A band-filling lower bound for the Hubbard model on the face-centred cubic lattice at n = 1/2

Spin-½ electrons move on an infinite three-dimensional lattice. The bond vectors, in the lattice basis, are (1,0,0), (0,1,0), (0,0,1), (1,0,−1), (1,−1,0), (0,1,−1). Each site has twelve bonds.

  H = −Σ_bonds t T_ij + Σ_sites U d_i,

with T_ij = Σ_σ (c†_iσ c_jσ + h.c.), n_i = n_i↑ + n_i↓ and d_i = n_i↑ n_i↓. Here t = 1 and U = 16. There are n = 1/2 electrons per site, and e is the ground-state energy per site. How well does Pauli's principle for the Hubbard operators bound e?

Bounds are rounded outwards (lower ones down, upper ones up), and a tiny safety margin can shift even round values. Gaps and percentages come from the printed numbers.

All sites are equivalent, so a ground state averaged over lattice symmetries and spin rotations has ⟨n_iσ⟩ = 1/4. Split c_σ into ξ_σ = c_σ(1 − n_−σ) and η_σ = c_σ n_−σ. Their mean anticommutators are 3/4 and 1/4, with no cross term. On a site Σ_σ η†η = 2d and ξ†η = 0, so for any μ and λ, H − μN is a quadratic form in (ξ, η). Each level ε of the hopping matrix gives it the block [[ε − μ, ε − λ], [ε − λ, ε − μ + 8]]. Since 0 ≤ A†A ≤ {A, A†} for any sum A of these operators, the matching block of occupations lies between 0 and diag(3/4, 1/4). Its least energy f is the sum of the negative eigenvalues of that diagonal matrix times the form's block. They solve E² − τE + D = 0, with τ the product's trace and D its determinant. With both spins,
  e ≥ 0.5μ + 2 avg f(ε),
where avg is the mean over the levels.

The band is ε = −2 cos k₁ − 2 cos k₂ − 2 cos k₃ − 2 cos(k₁ − k₃) − 2 cos(k₁ − k₂) − 2 cos(k₂ − k₃). Let w sum the products of t over the walks of j steps from the origin to each site. By j:
    1: 1 on (−1,0,0), (−1,0,1), (−1,1,0), (0,−1,0), (0,−1,1), (0,0,−1), (0,0,1), (0,1,−1), (0,1,0), (1,−1,0), (1,0,−1), (1,0,0). Σw² = 12.
    2: 12 on (0,0,0); 4 on 18 sites; 2 on 24 sites; 1 on 12 sites. Σw² = 540.
    3: 48 on (0,0,0); 45 on 12 sites; 24 on 6 sites; 18 on 24 sites; 12 on 12 sites; 9 on 24 sites; 6 on 8 sites; 3 on 48 sites; 1 on 12 sites. Σw² = 42240.
    4: 540 on (0,0,0); 360 on 12 sites; 288 on 6 sites; 204 on 24 sites; 148 on 12 sites; 96 on 24 sites; 72 on 8 sites; 52 on 48 sites; 36 on 6 sites; 24 on 36 sites; 16 on 24 sites; 12 on 24 sites; 6 on 24 sites; 4 on 48 sites; 1 on 12 sites. Σw² = 4038300.
    5: 4320 on (0,0,0); 3520 on 12 sites; 2640 on 6 sites; 2080 on 24 sites; 1600 on 12 sites; 1240 on 24 sites; 960 on 8 sites; 710 on 48 sites; 480 on 6 sites; 405 on 12 sites; 370 on 24 sites; 280 on 24 sites; 220 on 24 sites; 160 on 24 sites; 115 on 48 sites; 100 on 24 sites; 50 on 48 sites; 40 on 12 sites; 30 on 24 sites; 25 on 24 sites; 20 on 24 sites; 10 on 48 sites; 5 on 48 sites; 1 on 12 sites. Σw² = 423550512.
The moment M_j = avg ε^j is (−1)^j w at the start, and M_2j = Σw². These and longer walks give M_1 = 0, M_2 = 12, M_3 = −48, M_4 = 540, M_5 = −4320, M_6 = 42240, M_7 = −403200 and M_8 = 4038300.

A site's |t| add up to 12, so x = ε/12 lies in [−1, 1], and any polynomial p(x) ≤ f there gives a bound. It suffices that p ≤ 0, p ≤ τ and p² − τp + D ≥ 0, which exact root isolation confirms. The mean of x^j is M_j/12^j.
  μ = −1.3, λ = −4: τ = ε + 3.3, D = 0.4875ε − 0.733125, p = −8.109x² + 2.837x − 0.249, and −0.65 + 2(−0.249 − 8.109 × 1/12) gives e ≥ −2.4995.
  μ = −1, λ = −3.6: τ = ε + 3, D = 0.525ε − 0.7425, p = 4.798x⁴ + 1.934x³ − 9.422x² + 2.928x − 0.239, and −0.5 + 2(−0.239 − 9.422 × 1/12 + 1.934 × (−1/36) + 4.798 × 5/192) gives e ≥ −2.4059.
  μ = −1.3, λ = −3.7: τ = ε + 3.3, D = 0.6ε − 0.3, p = −23.047x⁶ − 22.584x⁵ + 14.173x⁴ + 13.055x³ − 9.395x² + 1.874x − 0.12, and −0.65 + 2(−0.12 − 9.395 × 1/12 + 13.055 × (−1/36) + 14.173 × 5/192 − 22.584 × (−5/288) − 23.047 × 55/3888) gives e ≥ −2.3109.
For the last, with each entry rounded from its exact value:
ε | τ | D | roots | f | p
−12 | −8.700 | −7.500 | −9.490, 0.790 | −9.490 | −10.734
−9 | −5.700 | −5.700 | −6.568, 0.868 | −6.568 | −6.576
−6 | −2.700 | −3.900 | −3.742, 1.042 | −3.742 | −3.806
−3 | 0.300 | −2.100 | −1.307, 1.607 | −1.307 | −1.308
0 | 3.300 | −0.300 | −0.089, 3.389 | −0.089 | −0.120
3 | 6.300 | 1.500 | 0.248, 6.052 | 0 | −0.007
6 | 9.300 | 3.300 | 0.370, 8.930 | 0 | −0.080
9 | 12.300 | 5.100 | 0.430, 11.870 | 0 | −3.468
12 | 15.300 | 6.900 | 0.465, 14.835 | 0 | −26.044

Upper bounds come from trial states. Uncorrelated sites, filled at random so as to minimize just the on-site terms, have energy 0. A Hartree–Fock state in a tripled cell (local spins up to 0.17, hardly any net spin) gives e ≤ −1.6038. Separate rods holding 13/24 of the bonds, in matrix-product states of bond dimension 50, give e ≤ −1.4015. A gap is the distance from a lower bound to −1.6038, relative to the energy 1.6038 gained over the uncorrelated sites.

Higher degrees use longer walks:
highest degree allowed | μ | λ | lower bound | gap | seconds
2 | −1.3 | −4 | −2.4995 | 56% | 0.2
4 | −1 | −3.6 | −2.4059 | 50% | 0.1
6 | −1.3 | −3.7 | −2.3109 | 44% | 0.1
8 | −1.14 | −3.4 | −2.2750 | 42% | 0.2
12 | −1.09 | −3.16 | −2.2642 | 41% | 0.5
16 | −1.13 | −3.04 | −2.2555 | 41% | 0.6
24 | −1.12 | −2.99 | −2.2506 | 40% | 2

Bounding the two parts of H separately gives −2.5480 for the free band (at degree 24) and 0 for the on-site term, a gap of 59%. The table's last row closes 31% of that. With λ = μ, so that no multiple of ξ†η = 0 is added to H − μ Σ c†c, degree 24 gives −2.3977 in place of −2.2506.

Anderson's bound instead spreads one cell of H − μN over equivalent terms of an operator h on the sites 001 010 011 100 101 110, numbered from 1, and takes its lowest level over all particle numbers. Sites are named by position, so 100 is the site at (1,0,0). The best weights, at μ = 1.6, round to
  h = −6(T_12 + T_13 + T_14 + T_15 + T_23 + T_24 + T_26 + T_35 + T_36 + T_45 + T_46 + T_56)/12 + 16(d_1 + d_2 + d_3 + d_4 + d_5 + d_6)/6 − 1.6(n_1 + n_2 + n_3 + n_4 + n_5 + n_6)/6.
With 0, 1, 2, … electrons the lowest levels are about 0.00, −2.27, −4.240, −4.229, −4.240, −4.18, −3.22, −1.60, 0.10, 3.05, 6.00, 9.40, 12.80. The proved minimum gives e ≥ −4.2401 + 1.6 × 0.5 = −3.4401. A separate certificate, not shown, has less rounded coefficients, and its own minimum over all particle numbers gives −3.4400.
Below, n varies, and new upper bounds are from mean-field states.
n | separate parts | degree 24 | cluster | upper bound
1/4 | −1.8040 | −1.7439 | −2.8534 | −1.5371
1/2 | −2.5480 | −2.2506 | −3.4400 | −1.6038
3/4 | −2.7601 | −2.0104 | −3.0112 | −1.2489
1 | −2.6535 | −1.0782 | −1.6223 | −0.4672
The cluster never beats the degree-24 bound here.

Result: −2.2506 ≤ e ≤ −1.6038, a gap of 40%. The lower bound comes from band filling at degree 24, by a separate certificate that is not shown.